Delsarte–Yudin bounds for 12 pure states on ℂP² with the Gaussian core exp(−6r²)

N = 12 pure states of a system with 3 levels act as classical particles. Unit vectors x and y have the distance r = √(1 − |⟨x,y⟩|²). The energy E sums exp(−6r²) over all 66 pairs, and E₀ is its minimum.

Bounds are rounded outwards (lower ones down, upper ones up). Gaps come from the printed bounds.

With t = |⟨x,y⟩|², a pair has f(t) = exp(6t − 6). The zonal polynomials of ℂP² are P₁ = (3t − 1)/2, P₂ = (10t² − 8t + 1)/3, P₃ = (35t³ − 45t² + 15t − 1)/4, P₄ = (126t⁴ − 224t³ + 126t² − 24t + 1)/5, … By the addition theorem, each structure factor S_k = 1 + (1/6) Σ_pairs P_k(t) is a sum of squares. For h = Σ c_k P_k,
E = 72 c₀ − 6 h(1) + Σ_pairs (f − h) + 6 Σ_(k≥1) c_k S_k,
so E₀ ≥ 72 c₀ − 6 h(1) if h ≤ f and c₁, c₂, … ≥ 0.

Where should h touch f? The uniform moments are ⟨t^j⟩ = 1/3, 1/6, 1/10, … If S₁ to S_m vanished, a particle's 11 partners would have Σ t^j = 12⟨t^j⟩ − 1 = 3, 1, 1/5, … up to j = m. Rule m, the Gauss or Radau quadrature for these sums, puts w partners at each root t of a polynomial. As f's derivatives are nonnegative, its Hermite interpolant there is an h ≤ f. Each has c_k ≥ 0, and proves E₀ ≥ 6 Σ w f. The last column is the rule's own 1 + Σ w P_(m+1)(t), which no real configuration can make negative. All entries are calculated from the unrounded t and w.
m | polynomial | t (w) | f(t) | lower bound | S_(m+1)
1 | 11t − 3 | 3/11 (11) | 0.01273 | 0.840 | −0.61
2 | t(3t − 1) | 0 (2), 1/3 (9) | 0.002479, 0.01832 | 1.01878952 | 1.2
At m = 3, 5t² + 2t − 1 has a root outside (0, 1). Rule 2 has S₄ = 1.9, S₅ = 0.074, S₆ = 1.3, S₇ = 1.1, S₈ = 1.0, and nothing negative up to k = 14, so by duality those degrees add nothing.

The best of 1000 numerical descents has, numerically, the same distances around every particle. Its pairs lie at t = 0 (×12), 1/3 (×54), where f = 0.002479, 0.01832. Its verified energy gives 1.01878952 ≤ E₀ ≤ 1.01878953. Relative to the upper bound, the gap is 18% at degree 1 and under 10⁻⁵% at 2.

This configuration is thus optimal to the accuracy shown. Numerically it has S₁ = 0, S₂ = 0, S₃ = 1.17, S₄ = 1.87.